Building the Kantorovich potential of three electrons on 10 sites of a honeycomb lattice

A finite lattice model has three electrons, at most two per site. Along two unit vectors at 60°, the sites are A (3,0), B (1,1), C (3,1), D (4,1), E (1,2), F (0,3), G (2,3), H (3,3), J (0,4), K (1,4):

     A
  B   C D
   E
  F   G H
   J K

The gate-screened pair energy 120(1/r − 1/√(r² + 4)) is rounded to w = 66, 24, 18, 9, 7, 5, 4 at squared distances r² = 1, 3, 4, 7, 9, 12, 13. A pair on one site has w = 200. The mean occupations are ρ = A 0.5, B 0.3, C 0.4, D 0.45, E 0.25, F 0.2, G 0.25, H 0.3, J 0.15, K 0.2. A plan is a mixture of configurations (lists of occupied sites) with these means, and V is the least mean repulsion of any plan. No quantum state with these occupations has less.

The pair energies are
    A   B   C   D   E   F   G   H   J   K
A 200  24  66  24  18   7   9   7   4   5
B     200  18   7  66  24   9   5   9   7
C         200  66  24   9  24  18   7   9
D             200   9   5  18  24   4   7
E                 200  66  24   9  24  18
F                     200  18   7  66  24
G                         200  66  24  66
H                             200   9  24
J                                 200  66
K                                     200

Given any potential u on the sites, call a configuration's repulsion minus its sum of u its net energy. If c is the lowest of the 210 net energies, averaging gives V ≥ c + Σ u_i ρ_i. Start from the Fermi–Amaldi potential, 2/3 of Σ_j w_ij ρ_j, rounded: u = A 104, B 73, C 113, D 98, E 81, F 63, G 81, H 73, J 54, K 63. The lowest are ADE, ADG, with c = 51 − 104 − 98 − 81 = −232, so V ≥ −232 + 258.9 = 26.9.

If every lowest configuration has at most k electrons in a set S, but ρ(S) > k, raising u on S by δ gains δ(ρ(S) − k), until a fuller configuration ties. Each step scans many sets for an S with a large gain. It lists the configurations that are lowest, then one that ties with them soonest and its present net energy.
1. S = BCEFGHJK has ρ = 2.05 but gets 1 from ADE, ADG. BCH has 3 there, at 41 − 73 − 113 − 73 = −218, so δ = 14/2 = 7. Now u = (104, 80, 120, 98, 88, 70, 88, 80, 61, 70), c = −239, V ≥ 34.25.
2. S = FJK has ρ = 0.55 but gets none from ADE, ADG, BCH. ADF has 1 there, at 36 − 104 − 98 − 70 = −236, so δ = 3. Now u = (104, 80, 120, 98, 88, 73, 88, 80, 64, 73), c = −239, V ≥ 35.9.
3. S = J has ρ = 0.15 but gets none from ADE, ADF, ADG, ADK, BCH, BCK, CFH. ADJ has 1 there, at 32 − 104 − 98 − 64 = −234, so δ = 5. Now u = (104, 80, 120, 98, 88, 73, 88, 80, 69, 73), c = −239, V ≥ 36.65.
4. S = BDEFGHJK has ρ = 2.1 but gets 2 from ADE, ADF, ADG, ADJ, ADK, BCH, BCK, CFH. BDG has 3 there, at 34 − 80 − 98 − 88 = −232, so δ = 7. Now u = (104, 87, 120, 105, 95, 80, 95, 87, 76, 80), c = −253, V ≥ 37.35.
5. S = EFGJK has ρ = 1.05 but gets at most 1 from ADE, ADF, ADG, ADJ, ADK, BCH, BCK, BDG, CFH. DEK has 2 there, at 34 − 105 − 95 − 80 = −246, so δ = 7. Now u = (104, 87, 120, 105, 102, 87, 102, 87, 83, 87), c = −260, V ≥ 37.7.
6. S = ABCEGHJ has ρ = 2.15 but gets at most 2 from ADE, ADF, ADG, ADJ, ADK, BCK, BDG, CFH, DEK. AEH has 3 there, at 34 − 104 − 102 − 87 = −259, so δ = 1. Now u = (105, 88, 121, 105, 103, 87, 103, 88, 84, 87), c = −262, V ≥ 37.85.
7. S = CEGJ has ρ = 1.05 but gets 1 from ADE, ADG, ADJ, AEH, BCK, BDG, CFH. BCG has 2 there, at 51 − 88 − 121 − 103 = −261, so δ = 1. Now u = (105, 88, 122, 105, 104, 87, 104, 88, 85, 87), c = −263, V ≥ 37.9.
8. S = EFGJK has ρ = 1.05 but gets 1 from ADE, ADG, ADJ, AEH, BCG, BCK, BDG, CEH, CFH. AEG has 2 there, at 51 − 105 − 104 − 104 = −262, so δ = 1. Now u = (105, 88, 122, 105, 105, 88, 105, 88, 86, 88), c = −264, V ≥ 37.95.

The lowest configurations can now be mixed into ρ, and such a plan attains the bound:
probability | configuration | repulsion | sum of u
0.2 | BCK | 18 + 7 + 9 = 34 | 298
0.175 | CFH | 9 + 18 + 7 = 34 | 298
0.15 | ADJ | 24 + 4 + 4 = 32 | 296
0.125 | AEH | 18 + 7 + 9 = 34 | 298
0.1 | ADE | 24 + 18 + 9 = 51 | 315
0.1 | ADG | 24 + 9 + 18 = 51 | 315
0.075 | BDG | 7 + 9 + 18 = 34 | 298
0.025 | AFG | 7 + 9 + 18 = 34 | 298
0.025 | BCG | 18 + 9 + 24 = 51 | 315
0.025 | DEG | 9 + 18 + 24 = 51 | 315
Hence V = 0.2·34 + 0.175·34 + 0.15·32 + 0.125·34 + 0.1·51 + 0.1·51 + 0.075·34 + 0.025·34 + 0.025·51 + 0.025·51 = 37.95, which is 156.46 below the mean field, ½Σ_ij w_ij ρ_i ρ_j ≈ 194.41. Relative to that 156.46, the gap was 7.1% initially, 1.3% after step 2, 0.38% after step 4, 0.064% after step 6 and 0.032% after step 7.

An error in the potential leaves the bound valid, at this price:
change | a lowest configuration | change in c | change in Σ u_i ρ_i | loss
u_A + 5 | ADE | −5 | 2.5 | 2.5
u_A − 5 | BCG | 0 | −2.5 | 2.5
u_C + 5 | BCG | −5 | 2 | 3
u_C − 5 | ADE | 0 | −2 | 2
u_H + 5 | AEH | −5 | 1.5 | 3.5
u_H − 5 | ADE | 0 | −1.5 | 1.5
u_G + 5 | ADG | −5 | 1.25 | 3.75
u_G − 5 | ADE | 0 | −1.25 | 1.25